Building the Kantorovich potential of three electrons on 13 sites of a square lattice

A finite lattice model has three electrons, at most one per site. The sites are A (3,0), B (0,1), C (1,1), D (2,1), E (3,1), F (0,2), G (1,2), H (2,2), J (3,2), K (0,3), L (1,3), M (2,3), P (3,3):

        A
  B C D E
  F G H J
  K L M P

The softened Coulomb pair energy 300/√(r² + 9) is rounded to w = 95, 90, 83, 80, 73, 71, 69, 64, 58 at squared distances r² = 1, 2, 4, 5, 8, 9, 10, 13, 18. The mean occupations are ρ = A 0.1, B 0.2, C 0.2, D 0.1, E 0.1, F 0.3, G 0.3, H 0.2, J 0.1, K 0.8, L 0.3, M 0.2, P 0.1. A plan is a mixture of configurations (lists of occupied sites) with these means, and V is the least mean repulsion of any plan. No quantum state with these occupations has less.

The pair energies are
   B  C  D  E  F  G  H  J  K  L  M  P
A 69 80 90 95 64 73 80 83 58 64 69 71
B    95 83 71 95 90 80 69 83 80 73 64
C       95 83 90 95 90 80 80 83 80 73
D          95 80 90 95 90 73 80 83 80
E             69 80 90 95 64 73 80 83
F                95 83 71 95 90 80 69
G                   95 83 90 95 90 80
H                      95 80 90 95 90
J                         69 80 90 95
K                            95 83 71
L                               95 83
M                                  95

Given any potential u on the sites, call a configuration's repulsion minus its sum of u its net energy. If c is the lowest of the 286 net energies, averaging gives V ≥ c + Σ u_i ρ_i. Start from the Hartree potential Σ_{j≠i} w_ij ρ_j, rounded: u = A 200, B 231, C 239, D 240, E 219, F 236, G 244, H 242, J 229, K 183, L 239, M 237, P 224. The lowest is DFP, with c = 229 − 240 − 236 − 224 = −471, so V ≥ −471 + 663.1 = 192.1.

If every lowest configuration has at most k electrons in a set S, but ρ(S) > k, raising u on S by δ gains δ(ρ(S) − k), until a fuller configuration ties. Each step scans many sets for an S with a large gain. It lists the configurations that are lowest, then one that ties with them soonest and its present net energy.
1. S = AK has ρ = 0.9 but gets none from DFP. AFM has 1 there, at 213 − 200 − 236 − 237 = −460, so δ = 11. Now u = (211, 231, 239, 240, 219, 236, 244, 242, 229, 194, 239, 237, 224), c = −471, V ≥ 202.
2. S = K has ρ = 0.8 but gets none from AFM, DFP. DKP has 1 there, at 224 − 240 − 194 − 224 = −434, so δ = 37. Now u = (211, 231, 239, 240, 219, 236, 244, 242, 229, 231, 239, 237, 224), c = −471, V ≥ 231.6.
3. S = BCEFGHKLM has ρ = 2.6 but gets at most 2 from AFM, DFP, DKP. BEL has 3 there, at 224 − 231 − 219 − 239 = −465, so δ = 6. Now u = (211, 237, 245, 240, 225, 242, 250, 248, 229, 237, 245, 243, 224), c = −483, V ≥ 235.2.
4. S = FGHKL has ρ = 1.9 but gets 1 from AFM, BEL. AFL has 2 there, at 218 − 211 − 242 − 245 = −480, so δ = 3. Now u = (211, 237, 245, 240, 225, 245, 253, 251, 229, 240, 248, 243, 224), c = −486, V ≥ 237.9.
5. S = FGHJKLMP has ρ = 2.3 but gets at most 2 from AFL, AFM, BEL, BHL, CHK, EFL. FHL has 3 there, at 263 − 245 − 251 − 248 = −481, so δ = 5. Now u = (211, 237, 245, 240, 225, 250, 258, 256, 234, 245, 253, 248, 229), c = −496, V ≥ 239.4.
6. S = BCFGKL has ρ = 2.1 but gets at most 2 from AFL, AFM, BHL, CHK, EFL, FHL, FHM, FJL. CFL has 3 there, at 263 − 245 − 250 − 253 = −485, so δ = 11. Now u = (211, 248, 256, 240, 225, 261, 269, 256, 234, 256, 264, 248, 229), c = −518, V ≥ 240.5.
7. S = BDFGKMP has ρ = 2 but gets 1 from AFL, BHL, CFL, CHK, CKL, EFL, FHL, FJL. BHK has 2 there, at 243 − 248 − 256 − 256 = −517, so δ = 1. Now u = (211, 249, 256, 241, 225, 262, 270, 256, 234, 257, 264, 249, 230), c = −519, V ≥ 241.5.
8. S = BDFGKLMP has ρ = 2.3 but gets at most 2 from AFL, BHK, BHL, BJK, CFL, CHK, CKL, CKM, CKP, EFL, FHL, FJL, GJK. BGL has 3 there, at 265 − 249 − 270 − 264 = −518, so δ = 1. Now u = (211, 250, 256, 242, 225, 263, 271, 256, 234, 258, 265, 250, 231), c = −521, V ≥ 241.8.
9. S = DFK has ρ = 1.2 but gets at most 1 from 15 configurations. DFL has 2 there, at 250 − 242 − 263 − 265 = −520, so δ = 1. Now u = (211, 250, 256, 243, 225, 264, 271, 256, 234, 259, 265, 250, 231), c = −522, V ≥ 242.
10. S = ADEGHKLMP has ρ = 2.2 but gets at most 2 from 15 configurations. EGK has 3 there, at 234 − 225 − 271 − 259 = −521, so δ = 1. Now u = (212, 250, 256, 244, 226, 264, 272, 257, 234, 260, 266, 251, 232), c = −524, V ≥ 242.2.
11. S = FK has ρ = 1.1 but gets 1 from AFL, BHK, BKP, CKL, CKM, CKP, DFL, EFL, EGK, FGP, FHL, GHK, GJK. FHK has 2 there, at 258 − 264 − 257 − 260 = −523, so δ = 1. Now u = (212, 250, 256, 244, 226, 265, 272, 257, 234, 261, 266, 251, 232), c = −525, V ≥ 242.3.
12. S = BFGKLM has ρ = 2.1 but gets at most 2 from 15 configurations. BGL has 3 there, at 265 − 250 − 272 − 266 = −523, so δ = 2. Now u = (212, 252, 256, 244, 226, 267, 274, 257, 234, 263, 268, 253, 232), c = −529, V ≥ 242.5.

The lowest configurations can now be mixed into ρ, and such a plan attains the bound:
probability | configuration | repulsion | sum of u
0.2 | GHK | 95 + 90 + 80 = 265 | 794
0.1 | AFL | 64 + 64 + 90 = 218 | 747
0.1 | BKM | 83 + 73 + 83 = 239 | 768
0.1 | BKP | 83 + 64 + 71 = 218 | 747
0.1 | CKL | 80 + 83 + 95 = 258 | 787
0.1 | CKM | 80 + 80 + 83 = 243 | 772
0.1 | DFL | 80 + 80 + 90 = 250 | 779
0.1 | EGK | 80 + 64 + 90 = 234 | 763
0.1 | FJK | 71 + 95 + 69 = 235 | 764
Hence V = 0.2·265 + 0.1·218 + 0.1·239 + 0.1·218 + 0.1·258 + 0.1·243 + 0.1·250 + 0.1·234 + 0.1·235 = 242.5, which is 88.96 below the mean field, Σ_{i<j} w_ij ρ_i ρ_j = 331.46. Relative to that 88.96, the gap was 57% initially, 8.2% after step 3, 2.2% after step 6, 0.56% after step 9 and 0.22% after step 11.

A state with this density exceeds V by its mean net energy above c. The next configurations are AGK (1 above), BJK (1 above), CFL (1 above), CGK (1 above), DGK (1 above) and EFK (1 above), which ties with two others. So any state with this density, quantum or classical, whose repulsion is at most 242.6 has at least 90% of its probability on the 18 lowest ones.